Glauber dynamics of a lattice gas on the diamond lattice

Every site of the diamond lattice (each site has 4 neighbours) has a particle (●) or none (○). A configuration's weight has a factor 1/3 per bond with both ends occupied and 2 per particle. At rate 1 each site is redrawn given the rest. Bound the generator's least nonzero decay rate Δ, for all large periodic systems whose sides are multiples of 6 cells.

All bounds and ranges are rounded outwards (lower limits down, upper ones up). The percentage width comes from the printed bounds.

Dobrushin's bound. A one-site difference between two coupled copies heals at rate 1. It spreads to a neighbour no faster than its influence, the total variation by which it changes that neighbour's law. So Δ ≥ 1 − Σ influence. Throughout, outside neighbours are treated as independent, even if shared or adjacent, which only adds cases. A site's law, as one neighbour (the partner) changes, with one row for each value of its odds:
other neighbours | odds ●:○ without the partner | P(●) if the partner is ●, ○ | influence
●●● | 2:27 | 2/83, 2/29 | 108/2407
●●○ | 2:9 | 2/29, 2/11 | 36/319
●○○ | 2:3 | 2/11, 2/5 | 12/55
○○○ | 2:1 | 2/5, 2/3 | 4/15
Here 1 − (4·4/15) is −1/15, so it fails.

Pairs. Minus the generator is a sum H of projectors hₓ = 1 − (conditional average over site x), which commute unless adjacent, so H² ≥ H + Σ{h,h′} over bonds. Also {h,h′} ≥ −c(h + h′), with c the two sites' maximal correlation given the rest. The largest distinct values:
their odds without each other | joint weights | c²
2:1, 2:1 | [[4,6], [6,3]] | 24²/(10·9·10·9) = 16/225
So the largest c equals the largest influence, and this gains nothing on Dobrushin.

The coefficient of h may depend on the other sites, which h leaves alone. An exact check shows {h,h′} + ah + a′h′ ≥ 0 with these a, listed by the site's odds without its partner, for partner ●, ○:
2:27 → 0.216, 0.041; 2:9 → 0.274, 0.1; 2:3 → 0.332, 0.184; 2:1 → 0.31, 0.216
Over its bonds, a site's a add up to 4·0.216 = 0.864 amid ●●●●; 0.041 + 3·0.274 = 0.863 amid ●●●○; 2·0.1 + 2·0.332 = 0.864 amid ●●○○; 3·0.184 + 0.31 = 0.862 amid ●○○○; 4·0.216 = 0.864 amid ○○○○. The largest possible sum is 0.864, so Δ ≥ 0.136.

Clusters. A semidefinite program shares the products in H² among the bonds and the connected sets of k sites, so that each set's Σb{h,h′} + Σah is ≥ 0 for every boundary. Then Δ ≥ 1 − Σa, summed over the sets that contain a site.
k | shapes | boundary cases | Δ ≥ (each a constant) | Δ ≥ (each a depends on the neighbours) | unknowns in the latter | seconds
2 | 1 | 10 | fails (≈ −0.067) | 0.138 | 8 | 0.01
3 | 1 | 40 | fails (≈ −0.011) | 0.162 | 27 | 0.07
4 | 2 | 128 | 0.0931 | 0.176 | 50 | 0.6
5 | 3 | 519 | 0.158 | 0.189 | 105 | 22
Without the positive products of non-neighbours, k = 5 gives 0.161.

Upper bound. Δ ≤ ⟨H²⟩/⟨H⟩ for any test function. Take Σεₓuₓ, with u = 1, 0 on ●, ○ and ε alternating in sign. With dₓ = hₓuₓ, the ratio is 1 + 2Σ_bonds Re(ε*ε′)⟨dd′⟩/Σ_sites |ε|²⟨d²⟩. Each average lies between its extremes over all boundary conditions of a surrounding patch:
patch | ⟨d²⟩ | ⟨dd′⟩ | Δ ≤
8 sites (0.01 s) | 0.114 to 0.225 | 0.0186 to 0.0584 | 0.670
10 sites (0.01 s) | 0.116 to 0.224 | 0.0188 to 0.0574 | 0.665
14 sites (0.03 s) | 0.119 to 0.219 | 0.02 to 0.0546 | 0.635
20 sites (0.4 s) | 0.126 to 0.214 | 0.0215 to 0.0498 | 0.599
Per cell, the last is 1 + (−8·0.0215)/(2·0.214). So 0.189 ≤ Δ ≤ 0.599, a width of 68% of the upper bound.